Is the CCSD density matrix that of any state? Difluoramine (NHF₂) with N–F at 2.7 Å, (6e, 6o)

The model geometry is Cs, with these bond lengths in Å: each N–F 1.37; N–H 1.03. Angles: F1–N–F2 104°, H–N–F1 101°. From there N–F1 and N–F2 are set to 2.7 Å, the pieces moving rigidly. H is the Coulomb Hamiltonian of 6 electrons in the 6 natural orbitals of a ¹A′ CASSCF/cc-pVDZ solution, with 10 inner orbitals (6 a′, 4 a″) kept full. This finite model is defined by its integrals in double precision, and its lower bounds say nothing about the continuum.

Orbitals (Cs labels; main atomic weights):
1 (a′): σ(N–H); N 2p 56%, H 1s 37%
2 (a″): σ(N–F); F 2p 53%, N 2p 47%
3 (a′): σ(N–F); F 2p 52%, N 2p 48%
4 (a′): σ*(N–F); N 2p 52%, F 2p 48%
5 (a″): σ*(N–F); N 2p 53%, F 2p 47%
6 (a′): σ*(N–H); H 1s 58%, N 2p 29%

The determinant Φ with occupations |222000⟩ lies at −253.1942 hartree. E is H's lowest singlet eigenvalue, in millihartree (mEh) from there, and −E will be called the correlation energy. Which positivity conditions do the CCSD moments break, and does that take the CCSD energy below E?

Energy bounds are rounded outwards (lower ones down, upper ones up), and the Hartree–Fock, MP2, CCSD and CCSD(T) energies towards E. The bounds' gaps, and the percentages that follow, come from the printed numbers.

⟨H⟩ is linear in the one- and two-electron density matrices (the moments), so its minimum under conditions that every state obeys is a lower bound, here certified in interval arithmetic. The minimizing moments are called the optimum. With annihilators a, occupations n = a†a and their total N, ⟨B†B⟩ ≥ 0 for any linear combination B of monomials aa (D), a†a† (Q) or a†a (G). For aaa (T1) or a†aa (T2), the three-electron terms cancel in ⟨B†B + BB†⟩ ≥ 0. The moments are spin-invariant, and obey the sum rules ⟨X(N − 6)⟩ = ⟨XS_z⟩ = 0 for X = 1 or a†a.

Full CI (95 ¹A′ functions) gives a state Ψ with the leading weights |222000⟩ 0.284, |211110⟩ 0.237, |220200⟩ 0.178, |202020⟩ 0.158, |200220⟩ 0.125, |022002⟩ 0.0030. Ψ proves E ≤ −536.773 and is numerically exact, so a lower bound's gap to that is its own slack. MP2, CCSD (iterated from the CISD amplitudes) and CCSD(T) are floating-point values for the same H, on the restricted Hartree–Fock solution that Φ relaxes to. Its HOMO–LUMO gap is 0.17 hartree. In mEh from Φ, it lies at −40.490, MP2 at −416.110, CCSD at −598.579 and CCSD(T) at −695.864.

The CCSD moments are symmetrized matrix elements between its left (Λ) and right states. They obey the sum rules and give its energy, but since the two states differ, squares need not be positive. Like the optima, they are uncertified. In this selection, n with no arrow counts both spins, and S is an orbital's spin.
rounded mean of | Ψ | CCSD | DQG+T1+T2 | DQG
n₁ | 1.974 | 1.978 | 1.974 | 1.970
n₂ | 1.181 | 1.003 | 1.181 | 1.222
n₃ | 1.141 | 0.719 | 1.143 | 1.189
n₄ | 0.859 | 0.892 | 0.857 | 0.811
n₅ | 0.819 | 1.387 | 0.819 | 0.779
n₆ | 0.026 | 0.021 | 0.026 | 0.030
a†₄↑a†₄↓a₃↓a₃↑ | −0.371 | −0.060 | −0.370 | −0.366
a†₅↑a†₅↓a₂↓a₂↑ | −0.367 | −0.109 | −0.365 | −0.361
a†₆↑a†₆↓a₁↓a₁↑ | −0.102 | −0.102 | −0.102 | −0.109
S₂·S₃ | −0.131 | −0.263 | −0.134 | −0.176
S₂·S₄ | −0.108 | 0.098 | −0.108 | −0.064

An eigenvalue is the least value of a condition's mean square over B with coefficients of norm 1. For the CCSD moments:
condition | eigenvalue | its operator B
D | −0.41 | 0.52 a₃↓a₂↑ + 0.52 a₃↑a₂↓ + 0.35 a₄↓a₂↑ + 0.35 a₄↑a₂↓ − 0.30 a₅↓a₃↑ + …
Q | −0.43 | 0.53 a†₅↑a†₅↓ − 0.45 a†₂↑a†₅↓ + 0.45 a†₂↓a†₅↑ + 0.44 a†₄↑a†₄↓ + 0.31 a†₂↑a†₂↓ + …
G | −1.1 | 0.31 n₂↑ + 0.31 n₂↓ + 0.29 a†₂↑a₅↑ + 0.29 a†₂↓a₅↓ + 0.27 n₃↑ + …
T1 | −0.65 | 0.53 a₅↓a₅↑a₄↑ − 0.45 a₃↑a₂↓a₂↑ − 0.37 a₅↑a₄↑a₂↓ + 0.32 a₅↓a₄↑a₂↑ − 0.27 a₄↑a₂↓a₂↑ + …
T2 | −1.3 | 0.32 n₃↑a₄↑ + 0.31 a†₂↓a₅↓a₄↑ + 0.30 a†₂↑a₅↑a₄↑ − 0.26 a†₅↓a₄↑a₂↓ + 0.25 a†₃↓a₄↓a₄↑ + …

CCSD violates D, for example on orbitals 2 [σ(N–F)] and 4 [σ*(N–F)]. Take B₁ = a₂↓a₂↑ and B₂ = a₄↓a₄↑.
rounded mean of | Ψ | CCSD
B₁†B₁ = n₂↑n₂↓ | 0.469 | 0.353
B₂†B₂ = n₄↑n₄↓ | 0.309 | 0.299
B₁†B₂ = a†₂↑a†₂↓a₄↓a₄↑ | −0.022 | −0.622
In the last column the cross term's size exceeds the Cauchy–Schwarz limit √(0.353×0.299) = 0.325. For B = B₁ + B₂, ⟨B†B⟩ = 0.353 + 0.299 − 2×0.622 = −0.592, against 0.734 in Ψ.

CCSD violates Q, for example on orbitals 3 [σ(N–F)] and 4, 5 [σ*(N–F)]. Take B₁ = a†₃↑a†₅↑ and B₂ = a†₄↑a†₅↑.
rounded mean of | Ψ | CCSD
B₁†B₁ = (1−n₃↑)(1−n₅↑) = 1 − n₃↑ − n₅↑ + n₃↑n₅↑ | 0.206 | 0.086
B₂†B₂ = (1−n₄↑)(1−n₅↑) = 1 − n₄↑ − n₅↑ + n₄↑n₅↑ | 0.305 | −0.075
B₁†B₂ = −(1 − n₅↑)a†₄↑a₃↑ | 0.000 | 0.272
The last column's −0.075 for B₂ is already impossible, and the cross term makes it worse. For B = B₁ − B₂, ⟨B†B⟩ = 0.086 − 0.075 − 2×0.272 = −0.533, against 0.511 in Ψ.

CCSD violates G, for example on orbitals 2 [σ(N–F)] and 5 [σ*(N–F)]. Take B₁ = a†₂↑a₂↓ and B₂ = a†₅↑a₂↓.
rounded mean of | Ψ | CCSD
B₁†B₁ = (1−n₂↑)n₂↓ = n₂↓ − n₂↑n₂↓ | 0.121 | 0.148
B₂†B₂ = n₂↓(1−n₅↑) = n₂↓ − n₂↓n₅↑ | 0.549 | −0.027
B₁†B₂ = −n₂↓a†₅↑a₂↑ | 0.000 | 0.384
The last column's −0.027 for B₂ is already impossible, and the cross term makes it worse. For B = B₁ − B₂, ⟨B†B⟩ = 0.148 − 0.027 − 2×0.384 = −0.647, against 0.670 in Ψ.

CCSD violates T1, for example on orbitals 2 [σ(N–F)] and 4, 5 [σ*(N–F)]. Take B₁ = a₅↓a₅↑a₄↑ and B₂ = a₅↑a₄↑a₂↓ (braces are anticommutators).
rounded mean of | Ψ | CCSD
{B₁†, B₁} = n₄↑n₅↑n₅↓ + (1−n₄↑)(1−n₅↑)(1−n₅↓) = 1 − n₄↑ − n₅↑ − n₅↓ + n₄↑n₅↑ + n₄↑n₅↓ + n₅↑n₅↓ | 0.415 | 0.017
{B₂†, B₂} = n₂↓n₄↑n₅↑ + (1−n₂↓)(1−n₄↑)(1−n₅↑) | 0.033 | −0.027
{B₁†, B₂} = [n₄↑n₅↑ − (1−n₄↑)(1−n₅↑)]a†₅↓a₂↓ = −(1 − n₄↑ − n₅↑)a†₅↓a₂↓ | 0.000 | 0.372
The last column's −0.027 for B₂ is already impossible, and the cross term makes it worse. For B = B₁ − B₂, ⟨B†B + BB†⟩ = 0.017 − 0.027 − 2×0.372 = −0.754, against 0.448 in Ψ.

CCSD violates T2, for example on orbitals 2 [σ(N–F)] and 5 [σ*(N–F)]. Take B₁ = a†₂↓a₅↓a₂↑ and B₂ = a†₂↓a₅↓a₅↑.
rounded mean of | Ψ | CCSD
{B₁†, B₁} = n₂↑(1−n₂↓)n₅↓ + (1−n₂↑)n₂↓(1−n₅↓) = n₂↓ − n₂↑n₂↓ + n₂↑n₅↓ − n₂↓n₅↓ | 0.081 | 0.187
{B₂†, B₂} = (1−n₂↓)n₅↑n₅↓ + n₂↓(1−n₅↑)(1−n₅↓) | 0.757 | 0.029
{B₁†, B₂} = [(1−n₂↓)n₅↓ − n₂↓(1−n₅↓)]a†₂↑a₅↑ = −(n₂↓ − n₅↓)a†₂↑a₅↑ | 0.001 | 0.566
In the last column the cross term's size exceeds the Cauchy–Schwarz limit √(0.187×0.029) = 0.074. For B = B₁ − B₂, ⟨B†B + BB†⟩ = 0.187 + 0.029 − 2×0.566 = −0.916, against 0.836 in Ψ.

The lower bounds L are:
conditions | L | gap over −E | seconds
DQ | −1088.989 | 103% | 0.04
DQG | −542.560 | 1.1% | 0.07
DQG+T1 | −537.120 | 0.065% | 0.1
DQG+T1+T2 | −536.866 | 0.017% | 0.5
Each comes with an identity ⟨H⟩ − L = a sum of squares, which holds for any moments that obey the sum rules. Split by condition, the certificates found give, in mEh:
certificate | moments | D | Q | G | T1 | T2 | rounding | ⟨H⟩ − L
DQ | Ψ | 200.259 | 351.956 | – | – | – | 0.001 | 552.216
DQ | CCSD | 155.606 | 334.803 | – | – | – | 0.001 | 490.410
DQG | Ψ | 1.231 | 0.587 | 3.968 | – | – | 0.001 | 5.787
DQG | CCSD | 5.676 | −17.351 | −44.345 | – | – | 0.001 | −56.019
DQG+T1 | Ψ | 0.044 | 0.054 | 0.132 | 0.115 | – | 0.002 | 0.347
DQG+T1 | CCSD | −12.547 | −42.478 | −23.196 | 16.761 | – | 0.001 | −61.459
DQG+T1+T2 | Ψ | 0.000 | 0.006 | 0.040 | 0.002 | 0.044 | 0.001 | 0.093
DQG+T1+T2 | CCSD | −0.773 | −52.225 | −17.343 | 26.579 | −17.953 | 0.002 | −61.713

DQG already shows that CCSD is below E, and DQG+T1+T2 puts it at least 61.713 mEh below (about 11% of −E). The most negative term of the DQG certificate is from G. DQG already shows that CCSD(T) is below E, and DQG+T1+T2 puts it at least 158.998 mEh below (about 30% of −E). MP2 is at least 120.663 mEh above E (about 22% of −E).